Raising a 2-RDM bound without knowing the answer: 10 electrons in 7 orbitals of FeCl⁻ with its Fe–Cl bond stretched to 2.55 Å

FeCl⁻, with its Fe–Cl bond stretched from 2.18 to 2.55 Å. It lies along z. We keep 10 electrons in 7 localized RHF/def2-TZVP orbitals, and freeze the other 34. Filled in the mean field: 1 = dδ(Fe), 2 = dyz(Fe), 3 = dxz(Fe), 4 = s(Fe), 5 = pz(Cl). Empty: 6 = dδ′(Fe), 7 = dz²(Fe).

H = Σ h_pq E_pq + ½ Σ (pq|rs)(E_pq E_rs − δ_qr E_ps), where E_pq = a_p†a_q + b_p†b_q, and a and b annihilate up and down electrons. Our bounds are for this finite model, defined by these rounded integrals, with h_pq = h_qp, (pq|rs) = (qp|rs) = (rs|pq) and all others zero. All energies are in millihartree.
h11 = −5715, h22 = −5729, h33 = −5729, h44 = −2721, h55 = −2490, h66 = −5642, h77 = −5582, h45 = 114, h47 = 274, h57 = 416
(11|11) = 905, (11|22) = 836, (11|33) = 836, (11|44) = 340, (11|55) = 230, (11|66) = 853, (11|77) = 802, (22|22) = 907, (22|33) = 837, (22|44) = 340, (22|55) = 238, (22|66) = 823, (22|77) = 833, (33|33) = 907, (33|44) = 340, (33|55) = 238, (33|66) = 823, (33|77) = 833, (44|44) = 269, (44|55) = 178, (44|66) = 339, (44|77) = 335, (55|55) = 488, (55|66) = 230, (55|77) = 248, (66|66) = 877, (66|77) = 790, (77|77) = 856
(12|12) = 35, (13|13) = 35, (14|14) = 7, (16|16) = 19, (17|17) = 38, (23|23) = 35, (24|24) = 6, (25|25) = 2, (26|26) = 34, (27|27) = 24, (34|34) = 6, (35|35) = 2, (36|36) = 34, (37|37) = 24, (45|45) = 4, (46|46) = 8, (47|47) = 10, (57|57) = 14, (67|67) = 37
(11|45) = −7, (11|47) = −43, (11|57) = −66, (22|14) = 2, (22|15) = 1, (22|17) = −12, (22|45) = −8, (22|46) = −2, (22|47) = −44, (22|56) = −1, (22|57) = −70, (22|67) = 12, (33|14) = −2, (33|15) = −1, (33|17) = 12, (33|45) = −8, (33|46) = 2, (33|47) = −44, (33|56) = 1, (33|57) = −70, (33|67) = −12, (44|45) = −1, (44|47) = −6, (44|57) = −19, (55|45) = −19, (55|47) = −6, (55|57) = 26, (66|45) = −7, (66|47) = −43, (66|57) = −64, (77|45) = −8, (77|47) = −44, (77|57) = −72
(12|25) = −2, (12|27) = 6, (12|35) = −2, (12|36) = 16, (12|37) = 6, (13|25) = −2, (13|26) = −16, (13|27) = 6, (13|35) = 2, (13|37) = −6, (14|17) = −4, (14|23) = 2, (15|17) = −3, (15|23) = 1, (17|23) = −13, (23|46) = 2, (23|56) = 1, (23|67) = −12, (24|27) = −1, (25|26) = 2, (25|27) = −3, (25|36) = −2, (26|27) = −6, (26|35) = −2, (26|37) = 6, (27|36) = 6, (34|37) = −1, (35|36) = −2, (35|37) = −3, (36|37) = 6, (45|47) = 1, (45|57) = 1, (46|67) = −5, (47|57) = 4, (56|67) = −3

We want a good lower bound on the energy E of the lowest singlet, and will compare with a trial state only at the end. The variational 2-RDM (two-electron reduced density matrix) lower bound, or bootstrap, is a semidefinite program. Its unknowns are the one- and two-body moments (expectation values), and it minimizes ⟨H⟩ under conditions that the true state meets. The moments that it finds, the minimizer, need not be those of any state. They can be taken real, and averaged over spin rotations and the changes of orbitals' signs that leave H unchanged. We start with the sum rules ⟨N⟩ = 10, ⟨E_pq N⟩ = 10⟨E_pq⟩ and ⟨S²⟩ = 0, and with ⟨O†O⟩ ≥ 0 for every O that removes two electrons (the P condition), adds two (Q) or moves one (G). At each step we try further conditions, going on to larger ones, up to a limit, if none gains much. We shortlist them by their results, and from that list keep the cheapest that gains at least three quarters as much as the best.

For orbital 1, say, α1 = a1†a1, β1 = b1†b1, α1′ = 1 − α1, n1 = E11, m1 = 2 − n1, q1 = n1 − 1, S1 is its spin, and z1 and s1 project on zero and single occupation. Numbers are computed in floating point unless they are called proved. Proved bounds are rounded outwards. Unproved energies and gains can be off by 1 in their last digit, as we round them so that they add up. Working uses the printed numbers, an expectation value given without working uses the unrounded moments, and a 0 may be a small number rounded.

Step 1. P, Q and G give −23977.262. We show a few of the moments, rounded, in units of 10⁻⁴.
moment | meaning | minimizer
n7 | electrons in dz²(Fe) | 7441
m1 | holes in dδ(Fe) | 6109
m2 | holes in dyz(Fe) | 5619
m2n7 | holes in dyz(Fe) times electrons in dz²(Fe) | 8040
m3n7 | holes in dxz(Fe) times electrons in dz²(Fe) | 8040
m1n7 | holes in dδ(Fe) times electrons in dz²(Fe) | 5813
S1·S7 | spin correlation of dδ(Fe) and dz²(Fe) | −1536
S2·S6 | spin correlation of dyz(Fe) and dδ′(Fe) | −1335
S3·S6 | spin correlation of dxz(Fe) and dδ′(Fe) | −1335
E71² | a pair from dδ(Fe) to dz²(Fe) | −3757
E31E62 | electrons from dδ(Fe) to dxz(Fe) and from dyz(Fe) to dδ′(Fe) | 3333
E21E63 | electrons from dδ(Fe) to dyz(Fe) and from dxz(Fe) to dδ′(Fe) | −3333

Erdahl's T1 condition is ⟨O†O + OO†⟩ ≥ 0 for any sum O of products of three annihilators. The three-body terms cancel. T2 is like T1, but for products of a creator followed by two annihilators. The negative eigenvalues of the whole T1 matrix, over spin orbitals, add up to −12425 in those units, with most weight on products of the orbitals 277 (11%), 377 (11%), 166 (10%) and 237 (5%). Those of T2 add up to −100857, led by 6†27 (5%), 6†37 (5%), 1†27 (4%) and 1†37 (4%).

To find the numbered tests, we scan thousands of simple inequalities at the minimizer, and pick a few that it breaks, favouring short ones with a large estimated gain.

(1) X = m1 − q6, or 3 less the electrons in dδ(Fe) and dδ′(Fe), takes integer values, so X² ≥ X.
⟨X⟩ = ⟨m1 − q6⟩ = 6109 − (−91) = 6200
⟨X²⟩ = ⟨1 + m1 + 2 z1 − s6 − 2 m1q6⟩ = 10000 + 6109 + 2(818) − 4563 − 2(4382) = 4418
⟨½X(X − 1)⟩ = ½(4418) − ½(6200) = −891, which is impossible.

(2) This tests the amplitude for moving a pair from dδ(Fe) to dz²(Fe) with the T2 operators u = b1†a3a7, v = b6†a2a7 and w = b7†a1a3, writing (u,v) for ⟨u†v + vu†⟩.
(u,u) = ⟨β1′α3α7 + β1α3′α7′⟩ = ⟨α3′ − β1′α3′ + β1′α7 − α3′α7⟩ = 2809 − 1441 + 941 − 1993 = 316
(v,v) = ⟨α2β6′α7 + α2′β6α7′⟩ = ⟨α7 + α2′β6 − α2′α7 − β6α7⟩ = 3720 + 1460 − 1993 − 3007 = 180
(w,w) = ⟨α1α3β7′ + α1′α3′β7⟩ = ⟨1 − α1′ − α3′ − β7 + α1′α3′ + α1′β7 + α3′β7⟩ = 10000 − 3054 − 2809 − 3720 + 698 + 941 + 2027 = 4083
(u,v) = ⟨−a3†b6†b1a2⟩ = −919
(u,w) = ⟨a7†b7†b1a1⟩ = −1879
(v,w) = 0
For O = 3u + 2v + w, (O,O) = 9(316) + 4(180) + 4083 + 12(−919) + 6(−1879) + 4(0) = −14655, which is impossible.

(3) An orbital that is empty or doubly occupied acts as a spin ½ (Anderson's pseudospin), which adding a pair flips. W = ¼[(n6 − 1)(n7 − 1) − (E67² + E76²)] is a product of the pseudospins of dδ′(Fe) and dz²(Fe). It is ¼ or −¾ if neither is singly occupied, and otherwise 0. So W ≤ ¼(1 − s6).
⟨¼(1 − s6) − W⟩ = ⟨¼ + ¼ q6 − ¼ s6 − ¼ q6n7 + ½ E76²⟩ = 2500 + ¼(−91) − ¼(4563) − ¼(3037) + ½(−2236) ≈ −541, which is impossible.

T2′ extends T2 by letting each of its two squares add its own single annihilators, on any of the same orbitals, to O. Braces limit O to some orbitals. Three sets in braces give the orbitals for each of O's three factors. We can ask that a few orbitals have a positive reduced density matrix, with only the electron numbers and spins that the other orbitals can complete. Its higher moments are new unknowns, shared with any other condition on those orbitals.
A condition's cost is its number of Lagrange multipliers: one for an equation or inequality, and r(r + 1)/2 for each spin block with r rows, which makes 3724 for P, Q and G. Its least eigenvalue is that of its matrix at the current minimizer, in the moments' units, with a row for each distinct product of operators. Its gain is the rise in the bound when we add it and solve again. A density matrix has a row for each allowed state. Higher moments are chosen to make the least eigenvalue as large as possible, even where kept conditions share them.
To search for good orbitals for a type of condition, we estimate the gains of many choices, solve with up to three of the most promising, and list the best. Other candidates may just take the orbitals of a numbered test. In all we solve with 15 conditions, and list 9.
condition | cost | least eigenvalue | gain
(1) alone | 1 | – | 1.462
(2) with any coefficients | 6 | −1054 | 1.259
T1 on {1,2,7} | 37 | −265 | 0.101
(3) for every choice of orbitals | 42 | – | 0.237
T2′ on {6,7} | 81 | −983 | 0.237
T1 on {1,7}{3,6,7}{3,6,7} | 130 | −668 | 0.765
density matrices of {1,6,7}, {2,6,7} and {3,6,7} | 273 | −192 | 8.778
T2 on {1,6,7}†{1,7}{2,3} | 378 | −1197 | 3.926
T2 on {3,6,7} | 423 | −964 | 1.004
We keep the density matrices of {1,6,7}, {2,6,7} and {3,6,7}, and the bound rises to −23968.484.

Step 2. The unit is now 10⁻³. From here on we mostly pick moments that have changed a lot, or that a test below depends on.
moment | meaning | last minimizer | minimizer
n7 | electrons in dz²(Fe) | 744 | 915
q6 | excess electrons in dδ′(Fe) | −9 | 237
m3n7 | holes in dxz(Fe) times electrons in dz²(Fe) | 804 | 1068
E21² | a pair from dδ(Fe) to dyz(Fe) | 30 | −173
E31² | a pair from dδ(Fe) to dxz(Fe) | 30 | −173

The negative eigenvalues of T1 add up to −884, led by 237 (12%), 277 (9%), 377 (9%) and 227 (7%). Those of T2 add up to −10215, led by 1†27 (4%), 1†37 (4%), 2†16 (3%) and 2†37 (3%).

(4) This tests the amplitude for moving two electrons from dδ(Fe) and dxz(Fe) to dyz(Fe) and dδ′(Fe) with the T2 operators u = b1†a2a7, v = b6†a3a7 and w = b2†a1a7.
(u,u) = ⟨β1′α2α7 + β1α2′α7′⟩ = ⟨α2′ − β1′α2′ + β1′α7 − α2′α7⟩ = 337 − 132 + 107 − 276 = 36
(v,v) = ⟨α3β6′α7 + α3′β6α7′⟩ = ⟨α7 + α3′β6 − α3′α7 − β6α7⟩ = 458 + 194 − 276 − 344 = 32
(w,w) = ⟨α1β2′α7 + α1′β2α7′⟩ = ⟨α1′ − α1′β2′ − α1′α7 + β2′α7⟩ = 402 − 132 − 176 + 258 = 352
(u,v) = ⟨−a2†b6†b1a3⟩ = 100
(u,w) = ⟨−a2†b2†b1a1⟩ = 86
(v,w) = ⟨−a1†b6†b2a3⟩ = −48
For O = 3u − 3v − w, (O,O) = 9(36) + 9(32) + 352 − 18(100) − 6(86) + 6(−48) = −1640, which is impossible.

We solve with 22 conditions, and list 11.
condition | cost | least eigenvalue | gain
(4) alone | 1 | – | 1.173
T2 on {1,2} | 39 | 85 | 0.000
T1 on {2,3}{1,2,7}{1,3,7} | 181 | −45 | 0.969
T2 on {1,2,6}†{7}{1,2,3} | 216 | −89 | 1.615
T1 on {1,2,3,7} | 220 | −54 | 1.009
density matrices of {1,2,7}, {1,3,7} and {4,5,7} | 273 | −10 | 2.044
T2′ on {1,3,7} | 606 | −74 | 0.614
density matrices of {1,2,3,6} and {1,2,3,7} | 1014 | −10 | 19.817
T2′ on {1,2,3,6}†{1,3,6}{1,3,6} | 1068 | −144 | 3.271
T2 on {1,2,3,7} | 2380 | −149 | 5.922
T1 on {1,2,3,4,6,7} | 2695 | −116 | 16.466
We keep the density matrices of {1,2,3,6} and {1,2,3,7}, and the bound rises to −23948.667.

Step 3.
moment | meaning | last minimizer | minimizer
m1 | holes in dδ(Fe) | 805 | 449
n7 | electrons in dz²(Fe) | 915 | 601
q6 | excess electrons in dδ′(Fe) | 237 | −211
E62² | a pair from dyz(Fe) to dδ′(Fe) | −77 | −224
E71² | a pair from dδ(Fe) to dz²(Fe) | −36 | −229

The negative eigenvalues of T1 add up to −603, led by 267 (10%), 367 (10%), 237 (10%) and 277 (9%). Those of T2 add up to −4005, led by 6†27 (5%), 6†37 (5%), 2†36 (4%) and 3†26 (4%).

condition | cost | least eigenvalue | gain
density matrices of {1,2,4}, {1,2,5}, {1,3,4} and {5,6,7} | 364 | −0.01 | 0.010
T1 on {1,2,3}{1,3,6,7}{2,3,6,7} | 796 | −91 | 7.743
T1 on {1,2,3,4,6,7} | 2695 | −91 | 8.096
T2′ on {2,3,6,7} | 2928 | −210 | 6.180
T2′ on {2,3,6,7}†{1,2,3,6,7}{1,2,3,6,7} | 6925 | −225 | 11.596
all of T1 | 6958 | −91 | 8.106
We keep T2′ on {2,3,6,7}†{1,2,3,6,7}{1,2,3,6,7}, and the bound rises to −23937.071.

Step 4.
moment | meaning | last minimizer | minimizer
m2 | holes in dyz(Fe) | 470 | 333
n7 | electrons in dz²(Fe) | 601 | 425
q6 | excess electrons in dδ′(Fe) | −211 | −410
E72² | a pair from dyz(Fe) to dz²(Fe) | −200 | −250
E73² | a pair from dxz(Fe) to dz²(Fe) | −200 | −250

The whole T1 matrix has hardly any negative part. The negative eigenvalues of T2 add up to −249, led by 1†27 (5%), 1†37 (5%), 7†17 (3%) and 2†37 (3%).

condition | cost | least eigenvalue | gain
density matrices of {1,2,4}, {1,2,5}, {1,3,4} and {5,6,7} | 364 | −0.01 | 0.019
all of T1 | 6958 | 0.64 | 0.000
T2′ on {1,2,3,6,7} | 10455 | −30 | 1.677
The last addition has cut the gain of all of T1 from 8.106 to 0.000. We keep T2′ on {1,2,3,6,7}, and the bound rises to −23935.394.

We stop here, as the conditions' gains have become small next to their total so far.

How much is still missing? The bound has risen by 41.868, while the sum of T2's negative eigenvalues, in units of 10⁻⁴, has gone from −100857 to −834. But that sum can't see what T2 itself misses, so a small one doesn't mean a small gap. To know, we need an upper bound.
A configuration lists the number of electrons in each orbital. The upper bound comes from a trial state, here the lowest singlet eigenvector, at −23928.547. Its main configurations, with their weights rounded down, are 2222200 82.3%, 0222220 8.7%, 2202202 1.6%, 2022202 1.6%, 2202220 1.3%, 2022220 1.3%. So the gap was 48.715 and is now 6.847, with 86% of it closed.

These four additions cost 18667. Leaving out each addition in turn would lose 0.117, 0.451, 0.000 and 1.677. So T2′ on {2,3,6,7}†{1,2,3,6,7}{1,2,3,6,7} could now be dropped. For comparison, P, Q and G would leave 23.729 with all of T1 at a cost of 6958, or 7.006 with all of T2′ at a cost of 74781.

For the conditions that we kept, the Lagrange multipliers write H as a constant plus terms with nonnegative expectation values (a sum-of-squares certificate, too long to print). Rounding them and the trial state, checking in exact arithmetic and rounding the result outwards proves −23935.394 ≤ E ≤ −23928.546.
Evaluating the certificate in the trial state shows where the remaining gap is, rounded so as to add up: 0.493 in Q, 0.066 in G, 0.092 in the density matrices of {1,6,7}, {2,6,7} and {3,6,7}, 0.634 in the density matrices of {1,2,3,6} and {1,2,3,7} and 5.562 in T2′ on {1,2,3,6,7}. The other conditions have under 0.001 each.